18 + 10 unequal charges on the sphere S² with the Coulomb repulsion 1/r

28 classical particles lie on the unit sphere in ℝ³: 18 of kind A with charge q = 1 and 10 of kind B with charge q = 6. A pair at chord distance r has the energy qq′ times 1/r. Enclose the lowest total energy E₀.

Bounds are rounded outwards (lower ones down, upper ones up). Unless stated otherwise, gaps come from the printed bounds, and shares of the gap are rounded so that they add up.

With t = x·y = 1 − r²/2, two unit charges have f(t) = 1/(2 − 2t)^(1/2). The zonal polynomials of S² are P₁ = t, P₂ = (3t² − 1)/2, P₃ = (5t³ − 3t)/2, P₄ = (35t⁴ − 30t² + 3)/8, … By the addition theorem, Σ_ij z_i z_j P_k(t_ij) ≥ 0 for any weights z.

First take z = q. Then any h = Σ c_k P_k ≤ f with c₁, c₂, … ≥ 0 gives E₀ ≥ [6084c₀ − 378h(1)]/2, as Σq = 78 and Σq² = 378. That is the Delsarte–Yudin problem for M = 338/21 ≈ 16.095 equal particles. If their low multipoles vanished, a particle's partners would have Σ t^j = M⟨t^j⟩ − 1, with the uniform average ⟨t^j⟩, that is −1, 4.3651, −1, 2.219, −1, 1.2993, … The best h of degree m touches f at the nodes t of their Gauss or Radau rule, with weights w, and proves 189 Σ w f. The table uses the unrounded t and w.
m | t (w) | f(t) | lower bound
1 | −0.066 (15.1) | 0.6848 | 1953
2 | −1 (3.72), 0.239 (11.38) | 0.5000, 0.8104 | 2094
3 | −0.617 (7.32), 0.451 (7.78) | 0.5561, 0.9545 | 2172.4
4 | −1 (1.57), −0.373 (7.35), 0.536 (6.18) | 0.5000, 0.6034, 1.038 | 2198.1
5 | −0.822 (3.57), −0.178 (6.25), 0.577 (5.27) | 0.5239, 0.6514, 1.088 | 2207.4
6 | −1 (0.09), −0.812 (3.53), −0.174 (6.21), 0.578 (5.26) | 0.5000, 0.5252, 0.6526, 1.088 | 2207.4

A single h touches f at the same t for all pairs, whatever their charges. Instead give pairs of the kinds a and b their own h_ab = c_ab + Σ G_k[a, b] P_k ≤ f. If the matrices G_k are positive semidefinite, each multipole term T_k = ½ Σ_ij q_i q_j G_k[a_i, a_j] P_k(t_ij) is nonnegative, and E is a constant plus Σ_pairs qq′(f − h_ab) + Σ T_k. A certificate of degree 4, checked in interval arithmetic, is
h_AA = 0.85004 + 0.6481 P₁ + 0.4407 P₂ + 0.2954 P₃ + 0.1527 P₄
h_AB = 0.84859 + 0.5863 P₁ + 0.3566 P₂ + 0.1891 P₃ + 0.0702 P₄
h_BB = 0.83359 + 0.5304 P₁ + 0.2886 P₂ + 0.1242 P₃ + 0.0324 P₄
The G_k pass an exact positivity test, with determinants 4.6×10⁻⁶, 2.2×10⁻⁵, 0.00093, 1.9×10⁻⁵. The constant is qq′c_ab for each pair, less ½q² Σ_k G_k[a, a] for each particle:
E₀ ≥ 153 × 0.85004 + 1080 × 0.84859 + 1620 × 0.83359 − 9 × 1.5369 − 180 × 0.9756 = 2207.50902.

Semidefinite programs give the best certificates. The middle columns are the dual optimum's nearest shell with at least 0.05 partners, as t (partners), and are uncertified.
degree | A around A | A around B | B around B | lower bound | seconds
1 | 0.036 (17) | −0.03 (18) | −0.1 (9) | 1954 | 0.05
2 | 0.38 (14.03) | 0.29 (13.1) | 0.187 (6.91) | 2096 | 0.08
4 | 0.735 (9.78) | 0.604 (5.83) | 0.446 (4.33) | 2207.6 | 0.1
6 | 0.849 (5.17) | 0.676 (4.92) | 0.463 (3.91) | 2227.29 | 0.3
9 | 0.886 (1.66) | 0.719 (5.67) | 0.456 (3.07) | 2232.81 | 0.4
15 | 0.884 (1.17) | 0.733 (5.57) | 0.476 (2.32) | 2234.120 | 0.6
24 | 0.884 (1.17) | 0.733 (5.56) | 0.476 (2.32) | 2234.124 | 1.0

The best of 800 numerical descents (point group C1) has its nearest pairs in these ranges (up to four in a row).
pairs | t (partners) | energy of all such pairs
A around A | 0.91 to 0.84 (1.56), 0.7 to −0.05 (8.11), −0.19 to −0.5 (3.11), −0.61 to −0.82 (3) | 129.2664
A around B | 0.77 to 0.66 (5.1), 0.52 (0.1), 0.43 to 0.2 (2.1), 0.1 to −0.29 (4.7) | 920.6050
B around B | 0.52 to 0.36 (2.6), 0.21 to 0.07 (2.2), −0.28 to −0.31 (0.6), −0.37 to −0.51 (1.2) | 1185.1613
So 2234.124 ≤ E₀ ≤ 2235.033. Relative to the correlation energy (the 618.0 saved over random positions), the gap is 4.5% with a single h of degree 6, and with matrices 45% at degree 1, 22% at 2, 4.4% at 4, 1.3% at 6, 0.36% at 9, 0.15% at 15 and 0.15% at 24.

From unrounded values, the last gap comes from f − h on AB pairs (22%), f − h on BB pairs (18%), T₃ (9%), f − h on AA pairs (8%) and other terms, each no larger (43% in all). In the degree-24 certificate, the top eigenvectors of G₁, G₂, …, times the charges, weight a B 5.08, 4.27, 3.34, 2.37, 1.39, 0.46, −0.36, −1.03 times as much as an A, against the charge ratio 6.